Ten quantum particles joined as a tree with six leaves: bounds from springs

Ten distinguishable particles of mass 1 move in the two-dimensional continuum at zero total momentum. They are bonded along 1–2, 1–3, 1–5, 2–6, 2–8, 2–9, 2–10, 3–4, 6–7, and H = Σpᵢ²/2mᵢ + Σ_bonds v(r), with ħ = 1. Bound the ground-state energy E for v = −1/r and v = r^(3/2).

Bounds are rounded outwards (lower ones down, upper ones up), and the constants in their formulas in the safe direction. Percentages come from the printed numbers.

If the kinetic energy is at least Σap², with each p conjugate to its bond, then E is at least the sum of the lowest levels e(a) of ap² + v. The naive split divides each particle's 1/2m equally among its bonds. Any springs kr²/2 on the bonds give a split that wastes nothing: if their ground state has ⟨r²⟩ = D on a bond, then a = kD²/2 and p = Σₗ⟨rₗ·r⟩pₗ/⟨r²⟩ (optimized Hall–Post). In the tables D, a and e are rounded down in turn, and sums count each bond of a row. For k = 1 the normal modes' z = ω² solve (z − 1)²(z⁷ − 16z⁶ + 96z⁵ − 276z⁴ + 400z³ − 282z² + 90z − 10) = 0, and are 0.236, 0.503, 0.678, 1, 1, 2.16, 2.47, 3.75, 6.19, so Σω = ΣD ≈ 11.5.
bonds | naive a | D | a
1–2 | 1/6 + 1/10 = 4/15 | 1.145497 | 0.656081
1–3 | 1/6 + 1/4 = 5/12 | 1.251612 | 0.783266
1–5 | 1/6 + 1/2 = 2/3 | 1.321800 | 0.873577
2–6 | 1/10 + 1/4 = 7/20 | 1.207437 | 0.728952
2–8, 2–9, 2–10 | 1/10 + 1/2 = 3/5 | 1.284945 | 0.825541
3–4 | 1/4 + 1/2 = 3/4 | 1.354627 | 0.917507
6–7 | 1/4 + 1/2 = 3/4 | 1.351938 | 0.913868

For v = −1/r, scaling gives e(a) = −1/a. The best springs obey k ∝ 1/D^(3/2), solved by iteration (0.1 s) and rounded.
bond | naive e | e at k = 1 | tuned k | D | a | e
1–2 | −3.7500 | −1.5243 | 1 | 1.1913 | 0.7095 | −1.4095
1–3 | −2.4000 | −1.2768 | 0.72 | 1.4810 | 0.7896 | −1.2665
1–5 | −1.5000 | −1.1448 | 0.58 | 1.7108 | 0.8487 | −1.1783
2–6 | −2.8572 | −1.3719 | 0.83 | 1.3490 | 0.7552 | −1.3242
2–8 (×3) | −1.6667 | −1.2114 | 0.66 | 1.5701 | 0.8135 | −1.2293
3–4 | −1.3334 | −1.0900 | 0.49 | 1.9132 | 0.8967 | −1.1153
6–7 | −1.3334 | −1.0943 | 0.51 | 1.8657 | 0.8876 | −1.1267
Summing over bonds gives E ≥ −18.1741 (naive), −11.1363 (k = 1) and −11.1084 (tuned k). Parabolas α + 0.351 kr²/2 that touch v lie above it, so envelope theory gives Σα + Σω ≤ −8.3265 + 9.3676 × √0.351, and E ≤ −2.7766. A Gaussian with variances sD has ⟨H⟩ ≤ 2.3419/s − 9.0396/√s, so E ≤ −8.7230 at s = 0.268. Write it as exp(−ρ²/4s). Any function of this hyperradius ρ sees at most −0.52043∇² − 36.727/ρ in 18 dimensions, the operator that reproduces those terms, so E ≤ −8.9683. On a tree, a product of two-body ground states has no cross terms, so E ≤ 9 e(1) ≤ −9.0000.
Thus −11.1084 ≤ E ≤ −9.0000. Relative to the best upper bound, the three splits fall short by 102%, 24% and 23%, and the envelope misses by 69%. Tuning the springs closes 1% of the gap left at k = 1.

For v = r^(3/2), scaling gives e(a) ≥ 1.88446 a^(3/7). The best springs obey k ∝ 1/D^(1/4), solved by iteration (0.1 s) and rounded.
bond | naive e | e at k = 1 | tuned k | D | a | e
1–2 | 1.069 | 1.57304 | 1 | 1.148805 | 0.659876 | 1.57693
1–3 | 1.294 | 1.69714 | 0.98 | 1.265088 | 0.784219 | 1.69803
1–5 | 1.583 | 1.77840 | 0.96 | 1.347603 | 0.871696 | 1.77676
2–6 | 1.201 | 1.64567 | 0.99 | 1.215593 | 0.731444 | 1.64808
2–8 (×3) | 1.513 | 1.73581 | 0.97 | 1.303949 | 0.824637 | 1.73500
3–4 | 1.665 | 1.81619 | 0.95 | 1.388656 | 0.915973 | 1.81489
6–7 | 1.665 | 1.81310 | 0.95 | 1.385500 | 0.911814 | 1.81135
Summing over bonds gives E ≥ 13.016 (naive), 15.53097 (k = 1) and 15.53104 (tuned k). Parabolas α + 1.53 kr²/2 that touch v lie above it, so envelope theory gives Σα + Σω ≤ 2.319 + 11.316 × √1.53, and E ≤ 16.317. A Gaussian with variances sD has ⟨H⟩ ≤ 2.82892/s + 16.8911 s^(3/4), so E ≤ 15.548 at s = 0.425. Functions of its hyperradius see at most −0.628649∇² + 1.95292 ρ^(3/2) in 18 dimensions, so E ≤ 15.545. On a tree, a product of two-body ground states has no cross terms, so E ≤ 9 e(1) ≤ 16.961, as e(1) ≤ 1.88447.
Thus 15.53104 ≤ E ≤ 15.545. Relative to the best upper bound, the three splits fall short by 16%, 0.090% and 0.090%, and the envelope misses by 5.0%. Tuning the springs closes under 1% of the gap left at k = 1.